Proving Temple's hypothesis for ¹A′, ³A′ and ³A″ in LiHeH⁴⁺ (triangle with sides R and 3R/2 at 60°, R = 1.25 bohr)

Two electrons move in the continuum around fixed nuclei: He is a distance R from H and Li is 3R/2 from it, at an angle of 60°, where R = 1.25. In atomic units Ĥ = h₁ + h₂ + 1/r₁₂, with h = −∇²/2 − 2/r_He − 1/r_H − 3/r_Li. Energies omit the nuclear repulsion, 2/1.25 + 6/1.654 + 3/1.875 ≈ 6.828. The point group is Cs, with He at (0.89, 0, 0), H at (0.38, −1.14, 0) and Li at (−0.72, 0.38, 0). In each of the sectors ¹A′ (totally symmetric), ³A′ and ³A″ (transforming like z), the levels are E₀ ≤ E₁ ≤ …, with each multiplet counted once. How much repulsion must a bound on E₁ keep for Temple's inequality to bound E₀?

Bounds are rounded outwards (lower ones and ρ down, upper ones up). Gaps and widths come from the printed numbers, and the gaps are rounded up.

For a normalized ψ of K symmetrized correlated Gaussians, λ = ⟨Ĥ⟩ is an upper bound and r = (Ĥ − λ)ψ is the residual. If λ < ρ ≤ E₁, then (Ĥ − E₀)(Ĥ − ρ) ≥ 0, which gives Temple's E₀ ≥ λ − ‖r‖²/(ρ − λ). Even with half its kinetic energy, h is certified to stay above −11.9. So with T the electrons' kinetic energy and any s > 0, Ĥ + c ≥ (T + s)/2 for c = 23.8 + s/2. Dividing the product by Ĥ + c discounts the residual's short wavelengths, and gives the weighted bound E₀ ≥ λ − μ(ρ + c)/(ρ − λ) for a certified μ ≥ 2⟨r|(T + s)⁻¹|r⟩. Both norms are rounded up far enough to cover the rounding of λ.

The states of h below −0.85 are counted by the eigenvalues above 1 of its Birman–Schwinger kernel. Expanding that in 1950 Sturmians, with a bound on the rest, shows that eigenvalue number 30 is at most 0.981, so there are only 29: 19×a′ + 10×a″. Gaussian orbitals |i⟩ approximate those, and 4×a′ + 2×a″ more, marked °, allow for correlation. Bounds on their residuals prove h ≥ Σ eᵢ|i⟩⟨i| − 0.85(1 − P), where P projects on all 35. These are the main ones used below, with their radius about the centre of charge, their mean inverse distance from each kind of centre (which shows where they sit) and their e:

orbital | √⟨r²⟩ | ⟨1/r_He⟩ | ⟨1/r_H⟩ | ⟨1/r_Li⟩ | e
1a′ | 0.952 | 0.65 | 0.56 | 2.92 | −6.292
2a′ | 1.10 | 1.98 | 0.90 | 0.78 | −4.600
3a′ | 1.43 | 0.85 | 1.12 | 0.69 | −3.075
1a″ | 1.50 | 0.68 | 0.59 | 0.79 | −2.767
4a′ | 1.6 | 0.90 | 0.62 | 0.87 | −2.393
5a′ | 2.1 | 0.53 | 0.48 | 0.77 | −2.326
6a′ | 1.9 | 0.58 | 0.76 | 0.76 | −2.195
2a″ | 2.0 | 0.62 | 0.54 | 0.62 | −1.942
7a′ | 2.4 | 0.64 | 0.46 | 0.52 | −1.884
3a″ | 2.3 | 0.49 | 0.50 | 0.49 | −1.682
9a′ | 3.0 | 0.43 | 0.48 | 0.41 | −1.521
4a″ | 3.1 | 0.40 | 0.36 | 0.43 | −1.445
10a′ | 3.2 | 0.47 | 0.43 | 0.45 | −1.300
7a″ | 3.9 | 0.35 | 0.32 | 0.35 | −1.087
20a′° | 2.3 | 0.93 | 0.61 | 1.28 | −0.692
11a″° | 2.4 | 0.84 | 0.55 | 0.92 | −0.396
23a′° | 2.5 | 0.87 | 0.84 | 1.01 | −0.189

Without repulsion a configuration has its bare energy, the sum of its e. A state with an electron outside P is only known to lie above −6.292 − 0.85 = −7.142, a ceiling on every bound from these orbitals. Bazley's projection restores part of the repulsion: by Cauchy–Schwarz, 1/r₁₂ is at least the operator that is (Q r₁₂ Q)⁻¹ on a set Q of configurations and 0 elsewhere, so that replacement lowers every level. A bound is set either by an eigenvalue of the matrix inside Q or by something left outside. Q starts from the lowest two configurations. Each later step adds the lowest one outside if that holds the bound down, and otherwise the one that gains most at that step. The first few give a certificate: with their bare energies D on a diagonal and a rounded matrix M ≥ Q r₁₂ Q, completing squares in D + M⁻¹ − x leaves as many negative ones as there are eigenvalues below x. That is done with the exact M⁻¹ and shown rounded, without terms under 0.0005, and rounding M and x can leave it a little below the table's row for the same configurations. The conclusions use each table's last row, and not these short certificates. Each table also shows how far below λ the two bounds on E₀ fall with that ρ, rounded up.

¹A′ has 23·24/2 (a′⊗a′) + 12·13/2 (a″⊗a″) = 354 configurations. With K = 256 (47 s), λ = −10.975029, ‖r‖² = 0.379, s = 5, c = 26.3 and μ = 6.11×10⁻⁶.

added to Q | its bare energy | ρ set by | ρ | ρ − λ | Temple gap | weighted gap
nothing |  | 1a′ 2a′ | −10.892 | 0.083029 | 4.57 | 0.001134
(1a′)² | −6.292 − 6.292 = −12.584 | 1a′ 2a′ | −10.892 | 0.083029 | 4.57 | 0.001134
1a′ 2a′ | −6.292 − 4.600 = −10.892 | Q's matrix | −10.205 | 0.770029 | 0.493 | 0.000128
1a′ 4a′ | −6.292 − 2.393 = −8.685 | Q's matrix | −10.178 | 0.797029 | 0.476 | 0.000124
1a′ 10a′ | −6.292 − 1.300 = −7.592 | Q's matrix | −10.173 | 0.802029 | 0.473 | 0.000123
1a′ 20a′° | −6.292 − 0.692 = −6.984 | Q's matrix | −10.163 | 0.812029 | 0.467 | 0.000122
1a′ 7a′ | −6.292 − 1.884 = −8.176 | Q's matrix | −10.157 | 0.818029 | 0.464 | 0.000121
all 354 |  | Q's matrix | −10.111 | 0.864029 | 0.439 | 0.000115

Dropping the repulsion already gives ρ > λ. For the first three, with x = −10.179:

rows of M | rows of M⁻¹, to four decimals | diagonal of D + M⁻¹ − x
0.765  −0.210  −0.054 | 1.3677  0.1988  0.0837 | −1.0373
−0.210  1.584  −0.331 | 0.1988  0.6875  0.1429 | −0.0255
−0.054  −0.331  1.668 | 0.0837  0.1429  0.6306 | 2.1246

The quadratic form is about 2.125(v₃ + 0.039v₁ + 0.067v₂)² − 1.041(v₁ − 0.186v₂)² + 0.0008v₂². Outside Q nothing is below 1a′ 3a′ at −9.367, so E₁ ≥ −10.179, against the table's −10.178.

³A′ has 23·22/2 (a′⊗a′) + 12·11/2 (a″⊗a″) = 319 configurations. With K = 256 (49 s), λ = −10.2455496, ‖r‖² = 0.300, s = 5, c = 26.3 and μ = 6.54×10⁻⁶.

added to Q | its bare energy | ρ set by | ρ | ρ − λ | Temple gap | weighted gap
nothing |  | 1a′ 3a′ | −9.367 | 0.8785496 | 0.342 | 0.0001261
1a′ 2a′ | −6.292 − 4.600 = −10.892 | 1a′ 3a′ | −9.367 | 0.8785496 | 0.342 | 0.0001261
1a′ 3a′ | −6.292 − 3.075 = −9.367 | Q's matrix | −8.802 | 1.4435496 | 0.208 | 0.0000793
1a′ 9a′ | −6.292 − 1.521 = −7.813 | Q's matrix | −8.793 | 1.4525496 | 0.207 | 0.0000789
3a′ 5a′ | −3.075 − 2.326 = −5.401 | Q's matrix | −8.789 | 1.4565496 | 0.206 | 0.0000787
1a′ 6a′ | −6.292 − 2.195 = −8.487 | Q's matrix | −8.784 | 1.4615496 | 0.206 | 0.0000784
1a′ 23a′° | −6.292 − 0.189 = −6.481 | Q's matrix | −8.782 | 1.4635496 | 0.205 | 0.0000783
all 319 |  | Q's matrix | −8.761 | 1.4845496 | 0.203 | 0.0000773

Dropping the repulsion already gives ρ > λ. For the first three, with x = −8.794:

rows of M | rows of M⁻¹, to four decimals | diagonal of D + M⁻¹ − x
1.712  −0.007  −0.011 | 0.5841  0.0028  0.0024 | −1.5139
−0.007  1.770  −0.336 | 0.0028  0.5772  0.0644 | 0.0042
−0.011  −0.336  3.011 | 0.0024  0.0644  0.3393 | 1.3203

The quadratic form is about −1.514(v₁ − 0.002v₂ − 0.002v₃)² + 1.320(v₃ + 0.049v₂)² + 0.0011v₂². Outside Q nothing is below 1a′ 4a′ at −8.685, so E₁ ≥ −8.794, against the table's −8.793.

³A″ has 23·12 (a′⊗a″) = 276 configurations. With K = 256 (73 s), λ = −8.379828, ‖r‖² = 0.497, s = 5, c = 26.3 and μ = 3.04×10⁻⁵.

added to Q | its bare energy | ρ set by | ρ | ρ − λ | Temple gap | weighted gap
nothing |  | 1a′ 2a″ | −8.234 | 0.145828 | 3.41 | 0.003767
1a′ 1a″ | −6.292 − 2.767 = −9.059 | 1a′ 2a″ | −8.234 | 0.145828 | 3.41 | 0.003767
1a′ 2a″ | −6.292 − 1.942 = −8.234 | 1a′ 3a″ | −7.974 | 0.405828 | 1.23 | 0.001373
1a′ 3a″ | −6.292 − 1.682 = −7.974 | 1a′ 4a″ | −7.737 | 0.642828 | 0.774 | 0.000878
1a′ 4a″ | −6.292 − 1.445 = −7.737 | Q's matrix | −7.735 | 0.644828 | 0.771 | 0.000876
1a′ 7a″ | −6.292 − 1.087 = −7.379 | Q's matrix | −7.727 | 0.652828 | 0.762 | 0.000865
1a′ 11a″° | −6.292 − 0.396 = −6.688 | Q's matrix | −7.716 | 0.663828 | 0.749 | 0.000852
all 276 |  | Q's matrix | −7.697 | 0.682828 | 0.728 | 0.000829

Dropping the repulsion already gives ρ > λ. For the first three, with x = −7.736:

rows of M | rows of M⁻¹, to four decimals | diagonal of D + M⁻¹ − x
1.641  −0.296  −0.026 | 0.6253  0.0879  0.0062 | −0.6977
−0.296  2.104  0.018 | 0.0879  0.4877  −0.0028 | −0.0103
−0.026  0.018  2.357 | 0.0062  −0.0028  0.4244 | 0.1864

The quadratic form is about −0.698(v₁ − 0.126v₂ − 0.009v₃)² + 0.186(v₃ − 0.011v₂)² + 0.0007v₂². Outside Q nothing is below 1a′ 4a″ at −7.737, so E₁ ≥ −7.737.

Below, E₀ is enclosed by λ and the smallest gap. Separate Ritz calculations bound E₁ from above. The width of E₀'s enclosure is given relative to the ionization energy (the ion's ground energy, from a separate trial function, less this level's upper bound: −6.284 + 10.975 = 4.691 for ¹A′, −6.284 + 10.245 = 3.961 for ³A′, −6.284 + 8.379 = 2.095 for ³A″).

sector | leading configurations of E₀ → E₁ (uncertified) | E₀ | width | E₁ | E₁ − E₀
¹A′ | (1a′)² (88%) → 1a′ 2a′ (87%) | [−10.975144, −10.975029] | 0.0025% | [−10.111, −10.031] | [0.864, 0.945]
³A′ | 1a′ 2a′ (over 99%) → 1a′ 3a′ (97%) | [−10.2456269, −10.2455496] | 0.0020% | [−8.761, −8.738] | [1.484, 1.508]
³A″ | 1a′ 1a″ (96%) → 1a′ 2a″ (92%) | [−8.380657, −8.379828] | 0.040% | [−7.697, −7.667] | [0.682, 0.714]

The second Ritz value of ψ's Gaussians, −8.716 in ³A′ and −7.663 in ³A″, is above E₁ and would be a false ρ. The lowest triplet is ³A′, as the same methods give ³A″ ≥ −8.380657.